Bose–Bose mixture on the pyrochlore lattice at filling 1/2 + 1/2

Each site of the infinite pyrochlore lattice (corner-sharing tetrahedra) holds any number of bosons a and b, with n = n_a + n_b. A site has 6 neighbours.
H = −Σ_⟨ij⟩ K_ij + Σ u_i, with K_ij = a_i†a_j + b_i†b_j + h.c. and u = 6n_a(n_a − 1) + 12n_b(n_b − 1) + 18n_a n_b.
Bound e, the lowest energy per site at mean density ⟨n_a⟩ = 1/2 and ⟨n_b⟩ = 1/2.

Bounds and percentage ranges are rounded outwards (lower ends down, upper ends up), and the tail's coefficients down. Gaps and other percentages come from the printed numbers.

Anderson's bound writes H as a sum of overlapping cluster Hamiltonians h, each at least its lowest level. A chemical potential handles the density: replacing u by v = u + 0.19n_a − 1.03n_b shifts e by −0.42. Each h conserves N = Σ n, so small N can be diagonalized (levels at or near the minimum are rounded down, to certified floors). For the tail of large N, h is bounded by a sum of one-site floors, since ±K_ij ≤ n_i + n_j, and minimizing over the composition gives u ≥ 6n² − 6n_a − 12n_b. Of the coefficients of n_a and n_b, the lower is used for n.
A bond has h = −K₁₂ + (1/6)(v₁ + v₂). On |a, b⟩, |ab, 0⟩ (symmetrized) it is [−0.14, −2; −2, 2.86]. For N = 0…5 the lowest levels, with their (N_a, N_b), are 0, −1.172 (0, 1), −1.1728 (2, 0), −0.369 (3, 0), 1.382 (4, 0), 4.123 (5, 0). For whole n the floor is n² − 3.1717n ≥ 2n − 6.5151 on each end, so h ≥ 2N − 13.0302, which is at least −1.0302 from N = 6 on. So e ≥ 0.42 + 3 × (−1.1728) ≥ −3.099.

Trial states bound e from above. The best Gutzwiller product of one-site states that was found without phase separation has probabilities P(0), P(1), … ≈ 0.148, 0.710, 0.137, 0.005, <0.001, … with |⟨a⟩| = 0.60 and |⟨b⟩| = 0.53. From its unrounded amplitudes, on-site energy 2.4764 and hopping −3.823 give e ≤ −1.346. Products of clusters of 2 sites, holding 1/6 of the bonds, give −1.368. Those of 3 sites, holding 1/3 of the bonds, give −1.395. Separating the species, each at density 1, in a cluster product, gives 1/2 × (−2.325) + 1/2 × (−0.611), or e ≤ −1.468.

In the table, a cluster's bonds first have equal weights within a class, each with its share of its ends. Then each u, n_a, n_b and bond gets its own weight. The chemical potential is optimized for every entry. Sectors up to the listed N are certified one by one, on symmetric states, which hold the lowest level by Perron–Frobenius. A 4-clique is four mutually bonded sites. Gaps from the reweighted bounds to −1.468 are relative to T = 3.72, the size of the hopping energy in the phase-separated state.
clusters | sites | N ≤ | states in the largest sector | e ≥ (equal) | e ≥ (reweighted) | gap | seconds
bonds | 2 | 18 | 50 | −3.097 | −3.097 | 44% | 0.6
pairs of adjacent bonds | 3 | 10 | 225 | −2.580 | −2.523 | 28% | 1
triangles | 3 | 10 | 78 | −2.499 | −2.499 | 28% | 0.3
4-cliques | 4 | 15 | 953 | −2.216 | −2.216 | 20% | 4

At the optimum the 4-site cluster has N = 4. Thus −2.216 ≤ e ≤ −1.468, and the Gutzwiller bound is too high by 3.2% to 24% of T.

With the hopping scaled by s, using reweighted 4-cliques:
s | e ≥ | Gutzwiller e ≤
1/4 | −0.116 | 0.000
1/2 | −0.536 | −0.020
3/4 | −1.265 | −0.503
5/4 | −3.319 | −2.378
3/2 | −4.523 | −3.523
2 | −7.142 | −6.008
As e is concave in s, the true hopping energy at s = 1 is at least (−7.142 + 1.468)/1 = −5.674 and at most (−1.468 + 0.536)/0.5 = −1.864.